Relaxation rate of a kinetically constrained spin chain

In equilibrium the sites of an infinite chain independently hold 0 or 1, with probabilities 2/3 and 1/3. Site i is redrawn at rate 1 in the surroundings 0·11, 1·00, 1·01, 1·10, 1·11 (the dot is site i), and is frozen otherwise. Bound the generator's gap Δ.

All bounds are rounded outwards (lower ones down, upper ones up). The percentage width comes from the printed bounds.

Minus the generator is H = Σhᵢ, where hᵢ = g(1 − average over site i), and the rate g depends on the context, which is written with a dot for that site. A site with 11 on its right is always mobile, so that string can spread to free any site, and only constants are invariant.

On 2 free sites (in parentheses) between fixed ones, the nonzero blocks of H are
0(00,01,10,11)11 (and 3 more with this spectrum): [[1,−1,0,0], [−2,3,0,−1], [0,0,1,−1], [0,−2,−2,4]]/3, characteristic polynomial x(x − 1)(3x² − 6x + 1), eigenvalues 0, (3 − √6)/3, 1, (3 + √6)/3
0(01,10,11)10: [[1,0,−1], [0,1,−1], [−2,−2,4]]/3, eigenvalues 0, 1/3, 5/3
0(10,11)00 (and 1 more with this spectrum): [[1,−1], [−2,2]]/3, eigenvalues 0, 1
1(00,01,10,11)11: [[2,−1,−1,0], [−2,3,0,−1], [−2,0,3,−1], [0,−2,−2,4]]/3, eigenvalues 0, 1 (×2), 2

On 3 free sites, the slowest blocks of H are
0(000,001,010,011,100,101,110,111)11: [[1,−1,0,0,0,0,0,0], [−2,3,0,−1,0,0,0,0], [0,0,1,−1,0,0,0,0], [0,−2,−2,5,0,0,0,−1], [0,0,0,0,2,−1,−1,0], [0,0,0,0,−2,3,0,−1], [0,0,0,0,−2,0,3,−1], [0,0,0,−2,0,−2,−2,6]]/3, characteristic polynomial x(x − 1)²(81x⁵ − 486x⁴ + 972x³ − 720x² + 139x − 6), eigenvalues 0, 0.0608, 0.201, 1 (×2), 1.23, …
1(000,001,010,011,100,101,110,111)00 (and 1 more with this spectrum): [[1,0,0,0,−1,0,0,0], [0,1,0,0,0,−1,0,0], [0,0,2,−1,0,0,−1,0], [0,0,−2,3,0,0,0,−1], [−2,0,0,0,3,0,−1,0], [0,−2,0,0,0,3,0,−1], [0,0,−2,0,−2,0,5,−1], [0,0,0,−2,0,−2,−2,6]]/3, characteristic polynomial x(x − 1)²(3x² − 6x + 1)(9x³ − 36x² + 33x − 2), eigenvalues 0, 0.0652, (3 − √6)/3, 1 (×2), 1.29, …

Upper bounds. A test function Σₓe^(ikx)uₓ gives Δ ≤ f/S, its Dirichlet form over its variance, per site. Below, [w] is 1 where the string w occurs and 0 elsewhere. For u = [000000] at k = 0, f sums probability × rate × |change|² over one direction of each move that contributes: 00000(1→0)11 32/6561 × 2/3 × 1; 1(1→0)00000 32/2187 × 2/3 × 1. S is the Fourier sum of the covariances at all distances, and both come from unrounded values. The best few distinct bounds from each length of string, with k the best multiple of π/2 or π/3 for each u:
u | mean | covariance at distance 0, 1, … | k | S | f | Δ ≤
[0] | 2/3 | 2/9 | 0 | 2/9 | 22/243 | 11/27
[00] | 4/9 | 20/81, 8/81 | 0 | 4/9 | 16/243 | 4/27
[01] | 2/9 | 14/81, −4/81 | 0 | 2/27 | 2/81 | 1/3
[000] | 8/27 | 152/729, 80/729, 32/729 | 0 | 376/729 | 32/729 | 4/47
[001] | 4/27 | 92/729, −16/729, −16/729 | π/2 | 124/729 | 32/729 | 8/31
[0000] | 16/81 | 1040/6561, 608/6561, 320/6561, 128/6561 | 0 | 3152/6561 | 64/2187 | 12/197
[00000] | 32/243 | 0.114, 0.0704, 0.0412, 0.0217, … | 0 | 7840/19683 | 128/6561 | 12/245
[000000] | 64/729 | 0.0801, 0.0508, 0.0313, 0.0183, … | 0 | 0.308 | 256/19683 | 0.0423
Optimizing u on 2, 3, 7, 9 sites (2, 4, 64, 256 parameters, 0.5 s) gives Δ ≤ 0.112, 0.0663, 0.0224, 0.0180 at k = 0.

Lower bounds. Let εₘ be the least nonzero level of m consecutive terms with the worst fixed boundary. Terms more than 2 apart commute, so their products are ≥ 0, and ‖h‖ ≤ 1. Squaring the block and adding its translates, as Knabe did, then gives Δ ≥ (mεₘ − 2²)/(m − 2), which no length below makes positive. More flexibly, a semidefinite program makes Σᵢⱼhᵢhⱼ/(m − |i − j|) − γΣhᵢ/m + Y⊗1 − 1⊗Y ≥ 0 on the block, where Y acts on the excited states of m − 1 terms, within each class of strings that they connect. Over all translates Y cancels and only distant products are missing, so H² ≥ γH and Δ ≥ γ.
m | largest matrix | εₘ ≥ | that boundary | unknowns in Y | γ | seconds
3 | 8 | 0.0607 | 0…11 | 35 | fails (≈ −0.43) | 0.05
4 | 16 | 0.0320 | 0…11 | 191 | fails (≈ −0.026) | 0.07
5 | 32 | 0.0205 | 0…11 | 887 | 0.000218 | 0.6
6 | 64 | 0.0149 | 0…11 | 3815 | 0.00271 | 15
7 | 128 | 0.0116 | 0…11 | – | not run | 0.06
8 | 256 | 0.00961 | 0…11 | – | not run | 0.2

What mattered at m = 5. Each version of that inequality is limited by a worst block state (uncertified), whose products at distance 0, 1, … add up to about the best γ, in units of its energy. With Y = 0 it has 42, 17, 34, 6, 1% of its energy on successive terms (averaged over degenerate states), whereas Y forces equal shares.
version | % of its energy in the leading contexts | products by distance | γ
Y = 0 | 0·11: 55, 1·00: 25, 1·01: 10, 1·10: 7, the rest: 3 | 1.000, −0.276, −1.198, 0.013, 0.0004 | none
no products beyond distance 2 | 0·11: 39, 1·00: 28, 1·10: 20, 1·01: 7, the rest: 6 | 1.000, −0.597, −0.585 | none
full | 1·00: 49, 0·11: 38, 1·10: 8, 1·01: 4, the rest: 1 | 1.0000, −0.7603, −0.2664, 0.0253, 0.0016 | 0.000218

So 0.00271 ≤ Δ ≤ 0.0180, a width of 85% of the upper bound.